The second gap of the optical superlattice 1.5 cos 2x − 3 cos 4x + 2.5 cos 6x

An atom on the infinite line has H = −d²/dx² + V with V = 1.5 cos 2x − 3 cos 4x + 2.5 cos 6x, of period π, in recoil units. Bound the gap between bands 2 and 3.

Bounds are rounded outwards (lower ones down, upper ones up). Percentages, and bounds on the gap for this V, come from the printed numbers.

V is even, so by Floquet theory gap n lies between the levels aₙ and bₙ that grow out of cos nx and sin nx. Here they are a₂ and b₂, of period π. Adding the amplitudes gives V ≥ v = −7.

a₂ is the second level among 1, cos 2x, cos 4x, …, where
V × 1 = 1.5 cos 2x − 3 cos 4x + 2.5 cos 6x
V cos 2x = 0.75 − 1.5 cos 2x + 2 cos 4x − 1.5 cos 6x + 1.25 cos 8x
V cos 4x = −1.5 + 2 cos 2x + 0.75 cos 6x − 1.5 cos 8x + 1.25 cos 10x
Twice the mean of f(H − E)g, for f and g up to cos 4x, is the matrix

  [−2E, 1.5, −3]
  [1.5, 2.5 − E, 2]
  [−3, 2, 16 − E]

At E = 2.805 its pivots in Gaussian elimination (exact in sign) are −5.61, 0.0961 and −0.136. As two are negative, min–max gives a₂ < 2.805. On the omitted waves H − E ≥ q² + v − E, where q ≥ 6 is the wave number. So the Schur complement is at least the matrix minus Σ uuᵀ/(q² + v − E), with u each wave's column of couplings. For the lower bound take E = 2.757:

omitted | u | denominator
cos 6x | (2.5, −1.5, 0.75) | 36 − 7 − 2.757 = 26.243
cos 8x | (0, 1.25, −1.5) | 64 − 7 − 2.757 = 54.243
cos 10x | (0, 0, 1.25) | 100 − 7 − 2.757 = 90.243

The entries that change are
(1, 1): −5.514 − 6.25/26.243 ≈ −5.7521587
(1, 2): 1.5 + 3.75/26.243 ≈ 1.6428952
(1, 3): −3 − 1.875/26.243 ≈ −3.0714476
(2, 2): −0.257 − 2.25/26.243 − 1.5625/54.243 ≈ −0.3715427
(2, 3): 2 + 1.125/26.243 + 1.875/54.243 ≈ 2.0774352
(3, 3): 13.243 − 0.5625/26.243 − 2.25/54.243 − 1.5625/90.243 ≈ 13.1627713

The pivots become −5.75, 0.0977 and 0.0578. As only one is negative, a₂ ≥ 2.757.

b₂ is the lowest level among sin 2x, sin 4x, sin 6x, …, where
V sin 2x = 1.5 sin 2x − 0.5 sin 4x − 1.5 sin 6x + 1.25 sin 8x
V sin 4x = −0.5 sin 2x + 0.75 sin 6x − 1.5 sin 8x + 1.25 sin 10x
V sin 6x = −1.5 sin 2x + 0.75 sin 4x + 0.75 sin 8x − 1.5 sin 10x + 1.25 sin 12x
Up to sin 6x the matrix is

  [5.5 − E, −0.5, −1.5]
  [−0.5, 16 − E, 0.75]
  [−1.5, 0.75, 36 − E]

At E = 5.407 its pivots are 0.0930, 7.90 and −0.369. As one is negative, b₂ < 5.407. For the lower bound take E = 5.377:

omitted | u | denominator
sin 8x | (1.25, −1.5, 0.75) | 64 − 7 − 5.377 = 51.623
sin 10x | (0, 1.25, −1.5) | 100 − 7 − 5.377 = 87.623
sin 12x | (0, 0, 1.25) | 144 − 7 − 5.377 = 131.623

The entries that change are
(1, 1): 0.123 − 1.5625/51.623 ≈ 0.092732
(1, 2): −0.5 + 1.875/51.623 ≈ −0.463679
(1, 3): −1.5 − 0.9375/51.623 ≈ −1.518161
(2, 2): 10.623 − 2.25/51.623 − 1.5625/87.623 ≈ 10.561583
(2, 3): 0.75 + 1.125/51.623 + 1.875/87.623 ≈ 0.793191
(3, 3): 30.623 − 0.5625/51.623 − 2.25/87.623 − 1.5625/131.623 ≈ 30.574554

The pivots become 0.0927, 8.24 and 0.114. As none is negative, b₂ ≥ 5.377.

So 2.572 ≤ b₂ − a₂ ≤ 2.65. With other numbers of waves in each sector:

waves | a₂ | b₂ | uncertainty/gap | time
2 | [2.70, 2.89] | [5.35, 5.48] | 12% | 2 ms
3 | [2.757, 2.805] | [5.377, 5.407] | 3.0% | 2 ms
4 | [2.760, 2.790] | [5.380678, 5.380763] | 1.1% | 2 ms
5 | [2.76340, 2.76365] | [5.380679, 5.380748] | 0.012% | 3 ms
6 | [2.763417, 2.763448] | [5.3806823, 5.3806865] | 0.0013% | 2 ms
7 | [2.7634189, 2.7634233] | [5.38068254, 5.38068256] | 0.00017% | 3 ms

The gap therefore lies in [2.61725924, 2.61726366].

Perturbatively, a₂ − b₂ is about twice the amplitude for scattering from wave number −2 to 2. Keeping only forward steps:
−2 → 0 → 2: 0.75×0.75/4 ≈ 0.141
−2 → 2: −1.5
Twice their sum is about −2.72, which is 1.04 times the true value.

Changing one amplitude:

amplitude of cos 6x | a₂ − b₂
−2.5 | [−2.38, −2.37]
0 | [−2.54, −2.53]
1.25 | [−2.59, −2.58]
2.5 | [−2.62, −2.61]
5 | [−2.60, −2.59]
7.5 | [−2.49, −2.48]